Two electrons in a prolate quantum dot

Two electrons in a trap with frequencies 1.8, 1.8 and 1 have the relative Hamiltonian H = p² + ¼[3.24(x² + y²) + z²] + λ/r on ℝ³, in oscillator units, with λ = 20. E₁ ≤ E₂ ≤ … are its triplet levels that are odd in z, with angular momentum 2 about that axis.

Bounds, including ρ, are rounded outwards (lower ones down, upper ones up). Gaps come from the printed numbers.

At λ = 0, the levels (i + ½) + 1.8(j + 1), with i odd and j = 2, 4, …, begin with 6.9 at (1, 2), 8.9 at (3, 2), 10.5 at (1, 4), 10.9 at (5, 2), 12.5 at (3, 4), 12.9 at (7, 2), 14.1 at (1, 6), 14.5 at (5, 4), 14.9 at (9, 2), 16.1 at (3, 6) and 16.5 at (7, 4). The tangent 20/r ≥ 30/3.56 − 10r²/3.56³ takes 0.88656 off each squared trap frequency, leaving modes 0.3368 and 1.5341. So E₁ ≥ 13.534 from 8.4270 + 1.5 × 0.3368 + 3 × 1.5341 and E₂ ≥ 14.208 from 8.4270 + 3.5 × 0.3368 + 3 × 1.5341.

Trial functions are rᵏ Y(l, m = 2) exp(−0.325r²), with θ the angle from the z axis and |l| ≤ k ≤ D. H sends rᵏ to [l(l + 1) − k(k + 1)]rᵏ⁻² + λrᵏ⁻¹ + (1.3k + 1.95)rᵏ + (0.3875 − 0.56 cos²θ)rᵏ⁺², and between l = 3, 5 and 7, cos²θ has diagonal 1/3, 17/39, 103/221 and couplings √(4/99) and √(96/1859).

Levels rise with λ, and if Eₙ₊₁ ≥ ρ, a state with mean η < ρ and variance σ² proves Eₙ ≥ η − σ²/(ρ − η). So start from E₁₁ ≥ 16.5, and raise λ while the Ritz value of E₁₀ (D = 28) stays under that.
λ | Ritz values just below η | η − σ²/(ρ − η) | from here on
1 | 13.19, 14.46, 14.80, 15.17 | 16.4092 − (2.3×10⁻⁹)/(16.5 − 16.4092) | E₁₀ ≥ 16.409
5 | 14.10, 14.37, 15.83, 15.99 | 16.2728 − (7.4×10⁻⁷)/(16.409 − 16.2728) | E₉ ≥ 16.272
5.5 | 12.68, 14.25, 14.52, 15.98 | 16.1409 − (6.0×10⁻⁹)/(16.272 − 16.1409) | E₈ ≥ 16.14
5.5 | 12.53, 12.68, 14.25, 14.52 | 15.9828 − (4.6×10⁻⁹)/(16.14 − 15.9828) | E₇ ≥ 15.982
10 | 12.32, 13.91, 14.21, 15.57 | 15.85704 − (5.21×10⁻⁸)/(15.982 − 15.85704) | E₆ ≥ 15.857
10.5 | 11.00, 12.48, 14.06, 14.38 | 15.7067 − (1.3×10⁻⁸)/(15.857 − 15.7067) | E₅ ≥ 15.706
14.5 | 12.34, 13.74, 15.22 | 15.6707 − (1.7×10⁻⁹)/(15.706 − 15.6707) | E₄ ≥ 15.67
15.5 | 12.66, 14.05 | 15.5087 − (3.6×10⁻⁹)/(15.67 − 15.5087) | E₃ ≥ 15.508

At λ = 20, take ρ = 15.508. On the lowest two Ritz vectors, each negative eigenvalue μ of H − ρ against (H − ρ)² gives one of Lehmann's lower bounds ρ + 1/μ, from E₂ down. E₁'s gap is relative to its Coulomb shift 7.14.
D | functions | E₂ | E₁ | σ² for E₁ | gap | time
4 | 2 | [12.35, 19.58] | ≤ 15.029 | 1.3 | – | 5 ms
6 | 6 | [13.93, 16.53] | ≤ 14.342 | 0.76 | – | 8 ms
8 | 12 | [14.03, 15.77] | ≤ 14.110 | 0.30 | – | 10 ms
12 | 30 | [14.11, 15.43] | [13.87, 14.04] | 0.013 | 2.4% | 20 ms
16 | 56 | [15.373, 15.403] | [14.038083, 14.038181] | 0.00014 | 0.0014% | 40 ms
24 | 132 | [15.4027087, 15.4027100] | [14.038171101, 14.038171103] | 2.5×10⁻⁹ | 2.8×10⁻⁸% | 0.10 s
For E₁ alone, ρ = 14.208 would have served too. E₁'s trial state has weights 0.4986, 0.3815, 0.1023, 0.0157, 0.0017, 0.0001 in l = 3, 5, 7, 9, 11, 13, and under 0.0001 in each other l.